Ground-state phase diagram of the 4-state Potts model on the triangular bilayer

The infinite triangular bilayer consists of the integer points (x, y, z) with z = 0 or 1, with metric R² = x² + xy + y² + z². Each site has one of 4 colours s, and H = Σ J δ(sᵢ, sⱼ), counting each pair once, with couplings labelled by symmetry class.

class | R² | example | pairs per site
1 | 1 | (0,0,0) to (1,0,0), Δz = 0 | 3
1′ | 1 | (0,0,0) to (0,0,1), Δz = ±1 | 1/2
4′ | 4 | (0,0,0) to (1,1,1), Δz = ±1 | 3

Bound the ground-state energy per site, E₀, for all real J₁, J₁′ and J₄′.

With spatial averages P = ⟨δ(sᵢ, sⱼ)⟩, the energy per site is E = 3J₁P₁ + (1/2)J₁′P₁′ + 3J₄′P₄′. An inequality that holds in every state of a small cluster can be averaged over all the cluster's symmetry images. That makes it a linear constraint on these moments in any configuration, periodic or not. Below, a, b, c, … are the values on a cluster's sites, in order, and brackets give the classes of their pairs.

On the tetrahedron a (0,1,1), b (0,0,1), c (0,0,0), d (−1,0,0) [ab, cd in class 1; bc in 1′; da in 4′], one of a = b, b = c, c = d, d ≠ a must fail. Their failure rates obey 2(1 − P₁) + (1 − P₁′) + (P₄′) ≥ 1, or L₁ = 2 − 2P₁ − P₁′ + P₄′ ≥ 0.
On the tetrahedron a (0,0,1), b (0,1,1), c (−1,0,0), d (0,0,0) [ab, cd in 1; da in 1′; bc in 4′], one of a = b, b = c, c = d, d ≠ a must fail. Their failure rates obey 2(1 − P₁) + (1 − P₄′) + (P₁′) ≥ 1, or L₂ = 2 − 2P₁ + P₁′ − P₄′ ≥ 0.
On the tetrahedron a (0,0,0), b (2,−1,1), c (1,1,0), d (0,0,1) [da in 1′; ab, bc, cd in 4′], one of a = b, b = c, c = d, d ≠ a must fail. Their failure rates obey 3(1 − P₄′) + (P₁′) ≥ 1, or L₃ = 2 + P₁′ − 3P₄′ ≥ 0.
On a (1,−1,0), b (−1,0,0), c (0,0,0), d (0,1,0), e (0,0,1) [ac, bc, cd in 1; ce in 1′; ae, be, de in a further class 2, with R² = 2; ab, ad, bd in a further class 3, with R² = 3], weights 1, 1, −2, 1, 1 give ⟨Σ N²⟩ = 8 − 12P₁ − 4P₁′ + 6P₂ + 6P₃ ≥ 1+1, or 3 − 6P₁ − 2P₁′ + 3P₂ + 3P₃ ≥ 0. Here N is the total weight of the sites of one colour, and 4 integers with a given sum have the least Σ N² when as equal as possible. On a (2,−1,0), b (0,0,0), c (1,1,0), d (0,0,1), e (1,0,1) [de in 1; bd in 1′; ae, be, ce in 2; ab, ac, bc in 3; ad, cd in 4′], weights 1, −1, 1, 2, −1 give ⟨Σ N²⟩ = 8 − 4P₁ − 4P₁′ + 8P₄′ − 2P₂ − 2P₃ ≥ 1+1, or 3 − 2P₁ − 2P₁′ + 4P₄′ − P₂ − P₃ ≥ 0. Adding these two with weights 1 and 3 cancels P₂ and P₃ and leaves 12 − 12P₁ − 8P₁′ + 12P₄′ ≥ 0, or L₄ = 3 − 3P₁ − 2P₁′ + 3P₄′ ≥ 0.
On the tetrahedron a (−1,0,0), b (0,0,0), c (0,1,0), d (1,−1,1) [ab, bc in 1; bd in 2; ac in 3; ad, cd in 4′], weights 1, 1, 1, −1 give ⟨Σ N²⟩ = 4 + 4P₁ − 4P₄′ − 2P₂ + 2P₃ ≥ 1+1, or 1 + 2P₁ − 2P₄′ − P₂ + P₃ ≥ 0. On a (2,−1,0), b (0,0,0), c (1,1,0), d (0,0,1), e (1,0,1) [de in 1; bd in 1′; ae, be, ce in 2; ab, ac, bc in 3; ad, cd in 4′], weights −1, 1, −1, 2, 1 give ⟨Σ N²⟩ = 8 + 4P₁ + 4P₁′ − 8P₄′ − 2P₂ − 2P₃ ≥ 1+1, or 3 + 2P₁ + 2P₁′ − 4P₄′ − P₂ − P₃ ≥ 0. On a (0,0,0), b (1,0,0), c (0,1,0), d (0,0,1), e (1,0,1), f (0,1,1) [ab, ac, bc, de, df, ef in 1; ad, be, cf in 1′; ae, af, bd, bf, cd, ce in 2], unit weights give ⟨Σ N²⟩ = 6 + 12P₁ + 6P₁′ + 12P₂ ≥ 4+4+1+1, or −2 + 6P₁ + 3P₁′ + 6P₂ ≥ 0. Adding these three with weights 3, 3 and 1 cancels P₂ and P₃ and leaves L₅ = 10 + 18P₁ + 9P₁′ − 18P₄′ ≥ 0.
On a (0,0,0), b (1,0,0), c (2,0,0), d (0,1,0), e (1,1,0), f (0,2,0), g (1,0,1), k (0,1,1), l (1,1,1), with [ab] for δ(a, b), add these lines, whose means follow the arrows:
  [ab] + [ad] + [bc] + [bd] + [be] + [ce] + [de] + [df] + [ef] + [gk] + [gl] + [kl] → 12P₁
  [bg] + [dk] + [el] → 3P₁′
  −([al] + [ck] + [fg]) → −3P₄′
Over 4⁹ states the least sum is −1, so L₆ = 1 + 12P₁ + 3P₁′ − 3P₄′ ≥ 0.

These, with the obvious P₁ ≥ 0, P₁′ ≥ 0, 1 − P₁′ ≥ 0 and P₄′ ≥ 0, enclose a polytope with 13 vertices. As E is linear, its least value at a vertex bounds E₀ from below.

vertex | k with Lₖ = 0 | P₁ | P₁′ | P₄′ | E
I | 1, 2, 3 | 1 | 1 | 1 | (6J₁ + J₁′ + 6J₄′)/2
II | 1, 2, 4 | 1 | 0 | 0 | 3J₁
III | 4 | 1/3 | 1 | 0 | (2J₁ + J₁′)/2
IV | 3 | 0 | 1 | 1 | (J₁′ + 6J₄′)/2
V | – | 0 | 0 | 0 | 0
VI | 1, 4 | 2/3 | 1 | 1/3 | (4J₁ + J₁′ + 2J₄′)/2
VII | 2, 3 | 2/3 | 0 | 2/3 | 2J₁ + 2J₄′
VIII | – | 0 | 1 | 0 | J₁′/2
IX | 6 | 0 | 0 | 1/3 | J₄′
X | 3, 5 | 1/9 | 0 | 2/3 | (J₁ + 6J₄′)/3
XI | 3, 5 | 0 | 2/3 | 8/9 | (J₁′ + 8J₄′)/3
XII | 5, 6 | 2/27 | 0 | 17/27 | (2J₁ + 17J₄′)/9
XIII | 5, 6 | 0 | 4/9 | 7/9 | (2J₁′ + 21J₄′)/9

Periodic structures realize these:
I: colour 1 everywhere.
II: colour 1 where z ≡ 1 mod 2; otherwise colour 2 (2-site cell).
III: colour 1 where y ≡ 0 mod 3; colour 2 for 2; otherwise colour 3 (6-site cell).
IV: colour 1 where x − y ≡ 0 mod 3; colour 2 for 2; otherwise colour 3 (6-site cell).
V: colour 1 at (1,0,1); colour 2 at (0,0,0); colour 3 at (0,1,0), (0,0,1); otherwise colour 4, with periods (1,1,0), (−1,2,0) (6-site cell).
VI: colour 1 where y ≡ 0, 1 mod 4; otherwise colour 2 (8-site cell).
VII: colour 1 where y + 2z ≡ 0, 1 mod 4; otherwise colour 2 (8-site cell).
VIII: colour 1 at (0,0,0), (0,0,1); colour 2 at (1,1,0), (1,1,1); colour 3 at (0,1,0), (0,1,1); otherwise colour 4, with periods (2,0,0), (0,2,0) (8-site cell).
IX: colour 1 at (0,0,0), (1,0,1); colour 2 at (1,0,0), (1,1,1); colour 3 at (1,1,0), (0,1,1); otherwise colour 4, with periods (2,0,0), (0,2,0) (8-site cell).
X: colour 1 where x − y + 3z ≡ 0 mod 6; colour 2 for 5; colour 3 for 2, 4; otherwise colour 4 (12-site cell).
XI: colour 1 where x − y + 3z ≡ 0 mod 6; colour 2 for 3; colour 3 for 1, 4; otherwise colour 4 (12-site cell).

No structure was found for XII or XIII, so the bounds do not meet everywhere. At J₁ = 3, J₁′ = 4, J₄′ = −1, for example, XIII and XI give −13/9 ≤ E₀ ≤ −4/3, a gap of 1.1% of the range of the realized vertices' energies, −4/3 to 9. A realized vertex is a ground state wherever no adjacent vertex (in brackets) is lower, for example:
V: J₁ ≥ 0 (II), J₁′ ≥ 0 (VIII), J₄′ ≥ 0 (IX).
VI: J₁ + 2J₄′ ≥ 0 (I), 2J₁ ≥ J₁′ + 2J₄′ (II), J₁ + J₄′ ≤ 0 (III).
VII: 2J₁ + J₁′ + 2J₄′ ≥ 0 (I), J₁ ≥ 2J₄′ (II), J₁ ≤ 0 (X).
VIII: J₁ ≥ 0 (III), J₄′ ≥ 0 (IV), J₁′ ≤ 0 (V).
IX: J₄′ ≤ 0 (V), J₁ + 4J₄′ ≥ 0 (XII), J₁′ + 6J₄′ ≥ 0 (XIII).
X: J₁ ≥ 0 (VII), J₁′ + 2J₄′ ≥ J₁ (XI), J₁ + J₄′ ≤ 0 (XII).
XI: J₁′ + 2J₄′ ≥ 0 (IV), J₁ ≥ J₁′ + 2J₄′ (X), J₁′ + 3J₄′ ≤ 0 (XIII).

The last table starts from the box in which each moment has its own range, and admits the Lₖ by cluster size. It counts the region's vertices and those that a structure realizes. The searches whose results were kept took 0.2 s.

inequalities | vertices | realized | relative volume
none | 8 | 5 | 1.43
up to 4 sites | 8 | 6 | 1.02
up to 5 sites | 9 | 8 | 1.004
up to 6 sites | 11 | 10 | 1.002
up to 9 sites | 13 | 11 | 1.000